Weighted clusters for the spin-1/2 J–Q model on the J₁–J₂ honeycomb lattice, J = (1, 1), Q = 1

Spins 1/2 sit on the infinite J₁–J₂ honeycomb lattice. Its 2D cell has two sites (A1, A2), and A2(−1,0) is A2 shifted by (−1,0) cells. Each cell's nine bonds form two symmetry classes:
class 1, J₁ = 1: A1–A2, A1–A2(−1,0), A1–A2(0,−1) (first neighbours, making a connected net)
class 2, J₂ = 1: A1–A1(1,0), A1–A1(0,1), A1–A1(1,−1), A2–A2(1,0), A2–A2(0,1), A2–A2(1,−1) (second neighbours, making separate nets)
H = Σ J Sᵢ·Sⱼ − Q Σ R counts each bond once, with Q = 1 and ħ = 1. Each cell has a term R on the rings A1–A1(0,1)–A1(1,0)–A2, A1–A1(0,1)–A2–A1(1,0), A1–A1(1,0)–A1(0,1)–A2, A1–A2(−1,0)–A2(0,−1)–A2, A1–A2(−1,0)–A2–A2(0,−1) and A1–A2(0,−1)–A2(−1,0)–A2. On a ring 1–2–3–4, R = Π₁₂Π₃₄ + Π₁₄Π₂₃, with the singlet projector Πᵢⱼ = 1/4 − Sᵢ·Sⱼ. Bound the ground-state energy per site, e.

Bounds are rounded outwards (lower ones down, upper ones up), and a tiny safety margin can shift even round values. Gaps and percentages come from the printed numbers.

Let c₁, c₂ be the means of ⟨S·S⟩ over each class and r that of ⟨R⟩ over the rings. Then e = 1.5 c₁ + 3c₂ − 3r. One bond has S·S = −3/4, 1/4 at total spin 0, 1, with levels −0.75, 0.25. R lies between 0 and 3/2. Term by term, e ≥ −(9/2) × 0.75 − 3 × 1.5 = −7.8750.

Any state bounds e from above. These repeat a unit along the given cell vectors, perhaps with commuting or disjoint gates on top, so that interval arithmetic can evaluate them on the infinite lattice.
optimized unit | repeated by | e ≤
four unentangled spins | (1,0) (1,−2) | −1.375 + 10⁻⁶
one 16-site cluster | (2,0) (2,−4) | −1.7506
one 16-site cluster joined by four 4-site gates | (2,0) (2,−4) | −1.8775

For Anderson's cluster bound, spread one cell's total couplings, 3 for c₁, 6 for c₂ and −6 for r, over the matching terms in a cluster, to make an operator W. Averaged over its symmetry copies, ⟨W⟩ = 2e in the ground state, so e ≥ λ/2 for its lowest eigenvalue λ. The weights can be tuned, and other terms added with weights that cancel over equivalent places, since neither changes that average. These are six of 46 clusters tried with tuned weights, each the best trade-off of bound and simplicity in its size range, except V, picked as a weaker contrast:
I, a square with two of its 16 neighbours: A1, A2, A2(1,−1), A1(1,−1), A1(1,0), A1(0,1)
II, A1 with seven of its nine neighbours: A1, A2, A2(−1,0), A2(0,−1), A1(−1,0), A1(0,−1), A1(1,−1), A1(−1,1)
III, A1 with its nine neighbours: A1, A2, A2(−1,0), A2(0,−1), A1(1,0), A1(−1,0), A1(0,1), A1(0,−1), A1(1,−1), A1(−1,1)
IV, a triangle with ten of its 14 neighbours: A1, A2, A1(1,0), A1(0,1), A1(1,−1), A2(0,−1), A2(1,−1), A2(1,0), A2(−1,0), A2(0,1), A2(−1,1), A1(0,−1), A1(2,−1)
V, a tetrahedron with six of its 15 neighbours and three further sites: A1, A2, A1(1,0), A1(0,1), A1(−1,0), A1(0,−1), A1(2,0), A1(0,2), A1(2,−1), A1(−1,2), A1(−1,−1), A1(3,−1), A1(−1,3)
VI, a class-1 bond with its twelve neighbours and two further sites: A1, A2, A1(1,0), A1(0,1), A2(−1,0), A2(0,−1), A1(1,1), A2(−1,−1), A1(1,−1), A1(−1,1), A2(1,−1), A2(−1,1), A1(−1,0), A1(0,−1), A2(1,0), A2(0,1)

The table has certified lower bounds on e, with the number of free weights in brackets. The gap is from a row's best bound to the best trial state's energy, relative to 1.5025, that state's depth below the infinite-temperature energy −0.375.
cluster | sites | bonds by class | equal weights | tuned weights | added pair terms | added four-site terms | gap | seconds
I | 6 | 5+6 | −3.8914 | −3.1332 (9) | −3.1318 (10) | −2.9173 (23) | 69% | 0.1
II | 8 | 7+10 | −3.3451 | −2.6541 (9) | −2.6477 (11) | −2.4955 (44) | 41% | 0.3
III | 10 | 9+15 | −2.7091 | −2.3448 (5) | none free | −2.2758 (18) | 27% | 0.6
IV | 13 | 13+21 | −2.5623 | −2.3217 (20) | −2.3012 (37) | not run | 28% | 5
V | 13 | 3+18 | −3.8987 | −3.4376 (3) | −3.4015 (7) | −3.3360 (27) | 97% | 5
VI | 16 | 19+28 | −2.6809 | −2.3004 (13) | −2.2722 (27) | not run | 26% | 30
On VI, tuned weights close 47% of the gap from −2.6809 and added pair terms 3.5%. The 10 sites of III beat the 13 of V by 1.0602.

Number the sites of III from 1 to 10. Each row's terms share its weight evenly.
for | terms | equal weight | mean in a ground state of that W | tuned weight
c₁ | 1–2, 1–3, 1–4 | 1 | −0.227 | 5.6
c₁ | 2–5, 2–7, 3–6, 3–10, 4–8, 4–9 | 2 | −0.090 | −2.6
c₂ | 1–5, 1–6, 1–7, 1–8, 1–9, 1–10 | 2.4 | −0.066 | 5.04
c₂ | 2–3, 2–4, 3–4 | 1.2 | −0.204 | 2.32
c₂ | 5–7, 6–10, 8–9 | 1.2 | −0.394 | −2.24
c₂ | 5–9, 6–8, 7–10 | 1.2 | −0.140 | 0.88
r | 1–3–2–4, 1–3–4–2, 1–4–3–2 | −1.5 | 0.846 | 0.39
r | 1–5–7–2, 1–7–2–5, 1–7–5–2, 6–1–10–3, 6–10–1–3, 6–10–3–1, 8–1–4–9, 8–1–9–4, 8–9–1–4 | −4.5 | 0.599 | −6.39
Equal weights let c₂ be −0.394 on 5–7 but −0.066 on the equivalent 1–5. Tuning gives these two terms the weights −0.75 and 0.84, and both means become −0.133 in a mixture of the tuned W's lowest states. For total Sᶻ = 0, 1, 2, 3, 4, W's lowest levels are −4.6902, −4.6902, −4.6892, −4.3243, −3.7604, and no other sector goes below the least of them. With these rounded weights, interval Cholesky factorization proves W ≥ −4.6903, so e ≥ −2.3452. The table's −2.3448 comes from a separate certificate, with the weights tuned to seven decimals.

The best lower bound is the table's entry for VI with added pair terms, whose certificate isn't printed. So −2.2722 ≤ e ≤ −1.8775, which is 0.5025 to 0.8972 below the unentangled state's −1.375. Diagonalizing 20 sites with periods (4,−2) (1,2) gives an uncertified −2.0667.
uncertified mean | optimum of cluster VI | best trial state | difference × coefficient in e
c₁ | −0.1671 | −0.1620 | 0.0077
c₂ | −0.1307 | −0.1002 | 0.0915
r | 0.5431 | 0.4446 | 0.2955
The last column adds up to 0.3947, which is cluster VI's gap.

Retuning cluster IV, without added terms, at other values of Q gives these bounds, beside its uncertified means:
Q | e ≥ | c₁ | c₂ | r
0.25 | −1.0966 | −0.15 | −0.16 | 0.52
0.5 | −1.4979 | −0.17 | −0.15 | 0.54
0.75 | −1.9078 | −0.17 | −0.14 | 0.55
1.25 | −2.7376 | −0.18 | −0.13 | 0.56
1.5 | −3.1548 | −0.18 | −0.13 | 0.56
2 | −3.9913 | −0.18 | −0.12 | 0.56
Used as a trial state at another Q, the original ground state has energy e + (−3r)(Q − 1), which can't be below that row's bound. Since e ≤ −1.8775, Q = 2 gives r ≤ (−3.9913 + 1.8775)/(−3) ≤ 0.705 and Q = 0.25 gives r ≥ (−1.0966 + 1.8775)/2.25 ≥ 0.347.